A strict-correlation bound on the ground state of four electrons hopping on 9 sites of a kagome lattice

A finite lattice model has four spin-½ electrons, at most two per site. Along two unit vectors at 60°, the sites are A (3,0), B (3,1), C (1,2), D (2,2), E (3,2), F (1,3), G (3,3), H (0,4), J (2,4):

    A
     B
  C D E
   F   G
  H   J

The Coulomb pair energy 60/r is rounded to w = 60, 35, 30, 23, 20, 17 at squared distances r² = 1, 3, 4, 7, 9, 13. A pair on one site has w = 90. With n_i counting the particles on site i, the Hamiltonian is Ĥ = T + W, where W is the total repulsion and T hops with amplitude −t = −10 along the bonds AB, BD, BE, CD, CF, DE, DF, EG, FH, GJ. E₀ is its lowest eigenvalue.

Bounds are rounded outwards (lower ones down, upper ones up). Gaps come from the printed numbers.

The pair energies are
   A  B  C  D  E  F  G  H  J
A 90 60 30 35 30 23 20 17 17
B    90 35 60 60 30 30 20 23
C       90 60 30 60 23 35 23
D          90 60 60 35 30 30
E             90 35 60 23 35
F                90 30 60 35
G                   90 23 60
H                      90 30
J                         90

Upper bounds. Without hopping, the best configuration (list of occupied sites) is ACGH, with repulsion 30 + 20 + 17 + 23 + 35 + 23 = 148, so E₀ ≤ 148. A trial vector from diagonalizing 1296 states of least |S_z| gives E₀ ≤ 115.08, with ⟨n⟩ = A 0.86, B 0.21, C 0.39, D 0.31, E 0.17, F 0.19, G 0.51, H 0.89, J 0.46 (rounding makes them total 3.99). Gaps are relative to the 32.92 that hopping gains.

Lower bounds. For any potential u, Ĥ = (T + Σ u_i n_i) + (W − Σ u_i n_i). The first part describes free fermions, and is at least the sum of its lowest filled levels, which are rounded down here. The second is classical, and is at least its minimum over the 414 configurations.
1. Take u = 0. The filled levels sum to −2·27.52 − 2·15.87 = −86.78. The classical minimum is 148, at ACGH. So E₀ ≥ 61.22 (gap 164%).
2. Take the mean field of the trial occupations, Σ_{j≠i} w_ij ⟨n_j⟩ + 45⟨n_i⟩, rounded and shifted: u = (0, 37, 23, 44, 34, 51, 14, 7, 12). The filled levels sum to −2·3.20 + 2·1.18 = −4.04. The classical minimum is 175 − 97 = 78, at AEFJ. So E₀ ≥ 73.96 (gap 125%).
3. Maximize over u, which is Kohn–Sham theory with the strictly correlated functional, and round: u = (0, 21, 13, 28, 20, 27, 9, 3, 8). The filled levels sum to −2·8.60 − 2·3.09 = −23.38. The classical minimum is 160 − 40 = 120, at ADGH (tied with ADHJ, AEFJ and BCGH). So E₀ ≥ 96.62 (gap 56%).

Before u is rounded, mixtures of the free ground states and of the classical minima share one density, A 0.64, B 0.36, C 0.36, D 0.31, E 0.34, F 0.34, G 0.61, H 0.66, J 0.39 (uncertified; rounding makes them total 4.01). The gap of 18.46 has two sources: the trial vector lies 9.18 above step 3's sum of levels and 9.28 above its classical minimum. Eight of the vector's likeliest configurations are
configuration | repulsion W | Σu | W − Σu above its minimum | probability
ACGH | 30 + 20 + 17 + 23 + 35 + 23 = 148 | 25 | 3 | 0.158
ADGH | 35 + 20 + 17 + 35 + 30 + 23 = 160 | 40 | 0 | 0.122
ADHJ | 35 + 17 + 17 + 30 + 30 + 30 = 159 | 39 | 0 | 0.113
ACHJ | 30 + 17 + 17 + 35 + 23 + 30 = 152 | 24 | 8 | 0.096
AEHJ | 30 + 17 + 17 + 23 + 35 + 30 = 152 | 31 | 1 | 0.064
AFGH | 23 + 20 + 17 + 30 + 60 + 23 = 173 | 39 | 14 | 0.044
ABHJ | 60 + 17 + 17 + 20 + 23 + 30 = 167 | 32 | 15 | 0.034
BCGH | 35 + 30 + 20 + 23 + 35 + 23 = 166 | 46 | 0 | 0.033

Changing the hopping, with u optimized anew and each gap relative to that hopping's gain:
t | E₀ ≥, with u = 0 | E₀ ≥, best u | E₀ ≤ | gap
1 | 139.3 | 146.74 | 147.50 | 152%
3 | 121.9 | 139.89 | 143.89 | 97%
10 | 61.2 | 96.62 | 115.08 | 56%
30 | −112.3 | −49.36 | −20.37 | 17%
100 | −719.6 | −637.89 | −606.60 | 4.1%